Slicing a valley into transverse oscillators

(a) A particle in two dimensions has H = −∇² + V with V = x⁴ − 4x³ + 36(y − x/2)² (ħ²/2m = 1). E₀ is its lowest energy. Bound E₀ from below by solving for y at fixed x, and from above by a trial state.
(b) As in (a), with V = x⁴ − 4x³ + 64(y − x/2)².

Bounds are rounded outwards (lower ones down, upper ones up). Gaps and percentages come from the rounded numbers as printed.

(a) At fixed x the y oscillator has energy at least 6. So E₀ is at least the lowest level of a particle on the line, for which now V = x⁴ − 4x³ + 6. For real W(x), integrating ‖ψ′ + Wψ‖² by parts gives H = A†A + U, with A = d/dx + W and U = V + W′ − W². As A†A ≥ 0, E₀ ≥ inf U, and a number lies under U if the difference can be written with no negative term.

With W = ax², U = (1 − a²)x⁴ − 4x³ + 2ax + 6, and inf U is largest near a = 0.0370. For W = x²/10,
  W′ = x/5 and W² = x⁴/100
  U = 99x⁴/100 − 4x³ + x/5 + 6
  U + 43/2 = 99x⁴/100 − 4x³ + x/5 + 55/2 = (x − 3)²[(99/100)(x + 97/99)² + 3859/4950] + (x − 86/25)² + 241/2500 ≥ 0
so E₀ ≥ −43/2 = −21.5.

With W = bx² + a, U = (1 − b²)x⁴ − 4x³ − 2abx² + 2bx + 6 − a², and inf U is largest near a = −4.86 and b = 0.565. For W = 11x²/20 − 24/5,
  W′ = 11x/10 and W² = 121x⁴/400 − 132x²/25 + 576/25
  U = 279x⁴/400 − 4x³ + 132x²/25 + 11x/10 − 426/25
  U + 1431/80 = (x − 3)²[(279/400)(x + 37/279)² + 457/5580] + 11x²/600 ≥ 0
so E₀ ≥ −1431/80 > −17.89.

With W = kx² + bx + a, U = (1 − k²)x⁴ − (2bk + 4)x³ − (2ak + b²)x² + (2k − 2ab)x − a² + b + 6, and inf U is largest near a = −3.81, b = −1.51 and k = 0.950. For W = 14x²/15 − 22x/15 − 113/30,
  W′ = 28x/15 − 22/15 and W² = 196x⁴/225 − 616x³/225 − 122x²/25 + 2486x/225 + 12769/900
  U = 29x⁴/225 − 284x³/225 + 122x²/25 − 2066x/225 − 8689/900
  U + 677/40 = (x − 3)²[(1/9)(x − 11/5)² + 4x²/225] + (56/225)(x − 25/8)² ≥ 0
so E₀ ≥ −677/40 > −16.93.

Upper bound, in the plane. Under ψ², let x and y − κx/2 be independent Gaussians with variances α and β, and means x₀ and 0. The Gaussian has ⟨H⟩ = 1/(4α) + 1/(4β) + κ²/(16β) + x₀⁴ − 4x₀³ + 6x₀²α − 12x₀α + 3α² + 36β + (1 − κ)²(9x₀² + 9α), and α = 1/8, β = 3/32, κ = 1 and x₀ = 23/8 give E₀ ≤ 2 + 8/3 + 2/3 − 101583/4096 + 27/8 < −16.09.

So −16.93 ≤ E₀ ≤ −16.09, a gap of 7.9% of the zero-point energy (10.6). Numerically (uncertified) E₀ ≈ −16.416. On the same scale the lower bounds −21.50, −17.89 and −16.93 miss it by 48%, 14% and 4.8%, and the upper by 3.1%. The problem on the line has its level near −16.856, so slicing causes 86% of the best lower bound's miss.

(b) At fixed x the y oscillator has energy at least 8. So E₀ is at least the lowest level of a particle on the line, for which now V = x⁴ − 4x³ + 8.

With W = ax², U = (1 − a²)x⁴ − 4x³ + 2ax + 8, and inf U is largest near a = 0.0370. For W = x²/10,
  W′ = x/5 and W² = x⁴/100
  U = 99x⁴/100 − 4x³ + x/5 + 8
  U + 39/2 = 99x⁴/100 − 4x³ + x/5 + 55/2 = (x − 3)²[(99/100)(x + 97/99)² + 3859/4950] + (x − 86/25)² + 241/2500 ≥ 0
so E₀ ≥ −39/2 = −19.5.

With W = bx² + a, U = (1 − b²)x⁴ − 4x³ − 2abx² + 2bx + 8 − a², and inf U is largest near a = −4.86 and b = 0.565. For W = 7x²/12 − 29/6,
  W′ = 7x/6 and W² = 49x⁴/144 − 203x²/36 + 841/36
  U = 95x⁴/144 − 4x³ + 203x²/36 + 7x/6 − 553/36
  U + 16 = 95x⁴/144 − 4x³ + 203x²/36 + 7x/6 + 23/36 = (95/144)(x² − 288x/95 − 2/5)² + (59/570)(x − 247/118)² + 113/1416 ≥ 0
so E₀ ≥ −16.

With W = kx² + bx + a, U = (1 − k²)x⁴ − (2bk + 4)x³ − (2ak + b²)x² + (2k − 2ab)x − a² + b + 8, and inf U is largest near a = −3.81, b = −1.51 and k = 0.950. For W = 15x²/16 − 3x/2 − 59/16,
  W′ = 15x/8 − 3/2 and W² = 225x⁴/256 − 45x³/16 − 597x²/128 + 177x/16 + 3481/256
  U = 31x⁴/256 − 19x³/16 + 597x²/128 − 147x/16 − 1817/256
  U + 15 = (x − 3)²[(31/256)(x − 59/31)² + 455/1984] + (9/64)(x − 11/3)² ≥ 0
so E₀ ≥ −15.

Upper bound, in the plane. The Gaussian has ⟨H⟩ = 1/(4α) + 1/(4β) + κ²/(16β) + x₀⁴ − 4x₀³ + 6x₀²α − 12x₀α + 3α² + 64β + (1 − κ)²(16x₀² + 16α), and α = 1/8, β = 3/40, κ = 1 and x₀ = 23/8 give E₀ ≤ 2 + 10/3 + 5/6 − 101583/4096 + 24/5 < −13.83.

So −15.00 ≤ E₀ ≤ −13.83, a gap of 9.1% of the zero-point energy (12.8). Numerically (uncertified) E₀ ≈ −14.208. On the same scale the lower bounds −19.50, −16.00 and −15.00 miss it by 41%, 14% and 6.2%, and the upper by 3.0%. The problem on the line has its level near −14.856, so slicing causes 82% of the best lower bound's miss.